Delsarte–Yudin bounds for 8 axes on ℝP² with the soft-core repulsion 1/(1 + (r/0.6)⁶)

N = 8 undirected axes in ℝ³ act as classical particles. Two at an angle θ have the distance r = sin θ. The energy E sums 1/(1 + (r/0.6)⁶) over all 28 pairs, and E₀ is its minimum. Particles may coincide.

Bounds are rounded outwards (lower ones down, upper ones up). Gaps and the slack on the trial come from the printed bounds.

Write 1/(1 + (r/0.6)⁶) as f(t), with t = cos²θ. The zonal polynomials of ℝP² are P₁ = (3t − 1)/2, P₂ = (35t² − 30t + 3)/8, P₃ = (231t³ − 315t² + 105t − 5)/16, P₄ = (6435t⁴ − 12012t³ + 6930t² − 1260t + 35)/128, P₅ = (46189t⁵ − 109395t⁴ + 90090t³ − 30030t² + 3465t − 63)/256, … By the addition theorem, each structure factor S_k = 1 + (1/4) Σ_pairs P_k(t) is a sum of squares. For h = Σ c_k P_k,
E = 32 c₀ − 4 h(1) + Σ_pairs (f − h) + 4 Σ_(k≥1) c_k S_k,
so E₀ ≥ 32 c₀ − 4 h(1) if h ≤ f and c₁, c₂, … ≥ 0. Numerically f = 0.263 + 0.644 P₁ + 0.285 P₂ − 0.0605 P₃ − 0.125 P₄ − 0.0477 P₅ + 0.0138 P₆ + … The negative P₃ term rules out h = f.

Linear programs find h, and interval arithmetic proves h ≤ f. The dual optimum (uncertified) gives a particle w partners at each contact point t, and its first negative S_k shows the least degree worth trying next.
degree | t (w) with w ≥ 0.01 | f(t) | lower bound | next S_k ≤ −0.002 (k ≤ 30) | seconds
1 | 0.238 (7) | 0.095 | 2.671 | S₂ = −0.89 | 0.05
2 | 0 (2.4), 0.36 (4.6) | 0.045, 0.151 | 3.220 | S₅ = −0.71 | 0.04
5 | 0.021 (2.7), 0.372 (4.3) | 0.047, 0.159 | 3.250 | S₁₂ = −0.12 | 0.04
12 | 0 (0.25), 0.024 (2.4), 0.372 (4.3) | 0.045, 0.048, 0.159 | 3.250 | – | 0.06

The best of 300 descents has, numerically, the point group D2h and 3 kinds of site (4 + 2 + 2). Its pairs lie at t = 0.005 (×4), 0.049 (×2), 0.061 (×4), 0.183 (×4), 0.283 (×2), 0.327 (×1), 0.373 (×4), 0.438 (×4), 0.475 (×2), 0.506 (×1), where f = 0.04517, 0.05146, 0.05328, 0.07888, 0.1125, 0.1326, 0.1594, 0.2079, 0.2437, 0.2790 (at the unrounded t). Its S_k start 0.0073, 0.039, 1.3, 1.6, 0.70, 0.57. Its verified energy gives 3.250 ≤ E₀ ≤ 3.406. Relative to the upper bound, the gap is 22% at degree 1, 5.5% at 2, 4.6% at 5 and 4.6% at 12.

A short certificate is exactly
h = 0.2128 + 0.475 P₁ + 0.191 P₂ + 0.012 P₅,
with h ≤ f proved on 12 subintervals. It has h(1) = 0.8908 against f(1) = 1, so E₀ ≥ 3.246. Its slack on the trial is 0.160. From unrounded values, the S_k supply 48.7% of that, including S₁ (8.7%), S₂ (18.9%) and S₅ (21.1%). The table shares out the rest, assigning the trial's pairs to the nearest local minimum of f − h.
t | P₁, P₂, P₅ | f | h | pairs | share of slack
0.023 | −0.466, 0.291, 0.007 | 0.0476 | 0.0474 | 14 | 15.3%
0.372 | 0.058, −0.415, −0.226 | 0.1585 | 0.1585 | 14 | 36.0%
1 | 1, 1, 1 | 1.0000 | 0.8908 | 0 | 0%

The same h gives E₀ ≥ 0.1064N² − 0.4454N for every N.
N | lower | upper
6 | 1.1580 | 1.2528
7 | 2.0958 | 2.1400
8 | 3.246 | 3.406
9 | 4.609 | 4.777
10 | 6.186 | 6.379